Ground-state bootstrap of a Kerr oscillator and one linear mode with three-photon driving

Bosonic modes a and b have, with no cut-off on the number of quanta,
  H = a†²a² − a†a − 0.5(a†³ + a³) + b†b + (a†b + b†a).
Bound its lowest eigenvalue E₀ on both sides.

Bounds, including derived ones, are rounded outwards (lower ones down, upper ones up). Widths, growth factors and percentages come from the printed numbers, and keep two significant digits.

H conserves a†a + b†b modulo 3. Means are taken in a ground state, averaged over all phase rotations that fix H and complex conjugation, so they are real. The equations of motion are
  [a, H] = 2a†a² − 1.5a†² − a + b
  [b, H] = a + b
Stationarity, ⟨[O, H]⟩ = 0, gives
  O = a†b: −2⟨a†b†a²⟩ + 1.5⟨a²b⟩ + ⟨a†a⟩ + 2⟨b†a⟩ − ⟨b†b⟩ = 0
  O = a³: 6⟨a†a⁴⟩ − 4.5⟨a†²a²⟩ + 3⟨a³⟩ + 3⟨a²b⟩ − 9⟨a†a⟩ − 3 = 0
No operator lowers the ground energy, so ⟨O†[H, O]⟩ ≥ 0:
  O = a: −2⟨a†²a²⟩ + 1.5⟨a³⟩ + ⟨a†a⟩ − ⟨b†a⟩ ≥ 0
  O = a†: 2⟨a†²a²⟩ − 1.5⟨a³⟩ + 3⟨a†a⟩ + ⟨b†a⟩ − 1 ≥ 0
  O = b: −⟨b†a⟩ − ⟨b†b⟩ ≥ 0
  O = b†: ⟨b†a⟩ + ⟨b†b⟩ + 1 ≥ 0
  O = a†a: 4.5⟨a³⟩ − ⟨b†a⟩ ≥ 0
  O = a†b: 2⟨a†²b†a²b⟩ − 1.5⟨b†a³b⟩ − ⟨a†b†a²⟩ + 2⟨a†b†ab⟩ + ⟨b†²ab⟩ − ⟨b†a⟩ − 2⟨b†b⟩ ≥ 0

For a short certificate, H equals −5 + Σ v†Gv, where the positive pivots of G's Gaussian elimination show that it is a sum of squares:
  v = (a†a, 1), G = [0.5778, −1.604036; −1.604036, 4.527374], pivots ≈ 0.58, 0.074
    v†Gv = 0.5778a†²a² − 2.630272a†a + 4.527374
  v = (a², b†, a†), G = [0.415732, 0.06948, −0.42212; 0.06948, 0.02129, −0.063; −0.42212, −0.063, 0.4384], pivots ≈ 0.42, 0.0097, 0.0039
    v†Gv = 0.415732a†²a² − 0.42212(a†³ + a³) + 0.06948(a†²b† + a²b) + 0.4384a†a − 0.063(a†b + b†a) + 0.02129b†b + 0.45969
  v = (b, a†², a), G = [0.97871, −0.06948, 1.063; −0.06948, 0.006468, −0.07788; 1.063, −0.07788, 1.166], pivots ≈ 0.98, 0.0015, 0.0076
    v†Gv = 0.006468a†²a² − 0.07788(a†³ + a³) − 0.06948(a†²b† + a²b) + 1.191872a†a + 1.063(a†b + b†a) + 0.97871b†b + 0.012936
So E₀ ≥ −5. With squares only, the optimum has ⟨(a†a − 2)(a†a − 3)⟩ = −0.18, which no whole number of quanta allows. Imposing (a†a − 1)(a†a − 2) ≥ 0, (a†a − 2)(a†a − 3) ≥ 0 and (a†a − 3)(a†a − 4) ≥ 0, chosen near the mean number of quanta that diagonalization gives, closes 2.3% of its distance from the best upper bound found below.

By themselves, squares O†O with O above weight 2 add nothing, since their leading terms can't cancel. They count in the rows that impose both ⟨O†O⟩ ≥ 0 and ⟨O†[H, O]⟩ ≥ 0, which do not use the products. The weights are 1 for a and 2 for b. The table has the least and greatest ⟨H⟩ that the constraints allow, for all O up to a weight, from exactly checked semidefinite duals. The width between them is relative to 0.147, the best upper bound's gain over the best coherent state, whose energy is about −2.833.

constraints | free moments | lower | upper | width | seconds
squares only | 6 | −4.856 | none | — | 0.01
squares and such products | 6 | −4.812 | none | — | 0.02
both, weight 2 | 7 | −4.856 | −0.822 | 27 | 0.04
both, weight 3 | 15 | −3.559 | −1.328 | 15 | 0.3
both, weight 4 | 26 | −3.041 | −2.585 | 3.1 | 0.1
both, weight 5 | 41 | −3.001 | −2.927 | 0.50 | 0.3
both, weight 6 | 63 | −2.980174 | −2.966 | 0.096 | 2
both, weight 7 | 90 | −2.98009468 | −2.9736 | 0.044 | 9

A trial state with 30 oscillator states a mode gives E₀ ≤ −2.98009389. With constraints left out at weight 7, each bound's distance from the opposite end of the best interval, [−2.98009468, −2.98009389], grows by the factor in brackets:

restriction | lower | upper
O above weight 2 only annihilates | −4.082 (×1.4×10⁶) | −1.203 (×270)
O above weight 2 has at most one creation operator | −3.002 (×28000) | −2.932 (×7.4)
no O above weight 2 mixes modes | −3.089 (×1.4×10⁵) | −2.577 (×62)
⟨O†[H, O]⟩ ≥ 0 only to weight 6, stationarity kept | −2.9800964 (×3.2) | −2.9708 (×1.4)
⟨O†O⟩ only to weight 6 | −2.9800999 (×7.6) | −2.969 (×1.7)

With ⟨H⟩ at most the trial state's energy, the constraints bound other means, beside uncertified values.

mean of | certified at weight 7 | an optimum with squares only
a†a | [2.09110, 2.09113] | 2.76
b†b | [1.98559, 1.98567] | 2.68
a†²a² | [4.03285, 4.03291] | 4.88
a†b + b†a | [−4.02691, −4.02681] | −5.39
a†b†ab | [3.97452, 3.97466] | not fixed

The best coherent state, rounded to a = −0.7 + 1.2i and b = 0.7 − 1.2i, gives E₀ ≤ −2.816. The ratio ⟨a†²a²⟩/⟨a†a⟩² is in [0.9222, 0.9223], so the number distribution is narrower than Poisson's. The covariance of a†a and b†b is negative, in [−0.17778, −0.17740].